Slicing a valley into transverse oscillators

A particle in two dimensions has H = −∇² + V with V = 3x² + (3x⁴ + 1)²y² (ħ²/2m = 1). E₀ is its lowest energy. Bound E₀ from below by solving for y at fixed x, and from above by a trial state.

Bounds are rounded outwards (lower ones down, upper ones up). Gaps and percentages come from the rounded numbers as printed.

At fixed x the y oscillator has energy at least 3x⁴ + 1. So E₀ is at least the lowest level of a particle on the line, for which now V = 3x⁴ + 3x² + 1. Its ground state is even, so work on x > 0. For real W(x), integrating ‖ψ′ + Wψ‖² by parts gives H = A†A + U, with A = d/dx + W and U = V + W′ − W² (W(0) = 0 leaves no boundary term). As A†A ≥ 0, E₀ ≥ inf U, and a number lies under U if the difference can be written with no negative term.

With W = ax, U = 3x⁴ + (3 − a²)x² + a + 1, and inf U is largest near a = 2.10. For W = 2x,
  W′ = 2 and W² = 4x²
  U = 3x⁴ − x² + 3
  U − 35/12 = 3x⁴ − x² + 1/12 = 3(x² − 1/6)² ≥ 0
so E₀ ≥ 35/12 > 2.91.

With W = bx² + ax, U = (3 − b²)x⁴ − 2abx³ + (3 − a²)x² + 2bx + a + 1, and inf U is largest near a = 2.08 and b = 0.415. For W = 2x²/5 + 21x/10,
  W′ = 4x/5 + 21/10 and W² = 4x⁴/25 + 42x³/25 + 441x²/100
  U = 71x⁴/25 − 42x³/25 − 141x²/100 + 4x/5 + 31/10
  U − 1487/486 = (x − 2/3)²(71x²/25 + 373x/180 + 49/540) + 31x³/900 ≥ 0
so E₀ ≥ 1487/486 > 3.05.

Upper bound, in the plane. Under ψ², let x and y be independent Gaussians with variances α and β, and means 0. The Gaussian has ⟨H⟩ = 1/(4α) + 1/(4β) + 3α + β(945α⁴ + 18α² + 1), and α = 1/6 and β = 1/3 give E₀ ≤ 3/2 + 3/4 + 1/2 + 107/144 = 503/144 < 3.50.

So 3.05 ≤ E₀ ≤ 3.50, a gap of 14% of the zero-point energy. Numerically (uncertified) E₀ ≈ 3.293. On the same scale the lower bounds 2.91 and 3.05 miss it by 12% and 7.4%, and the upper by 6.3%. The problem on the line has its level near 3.197, so slicing causes 40% of the best lower bound's miss.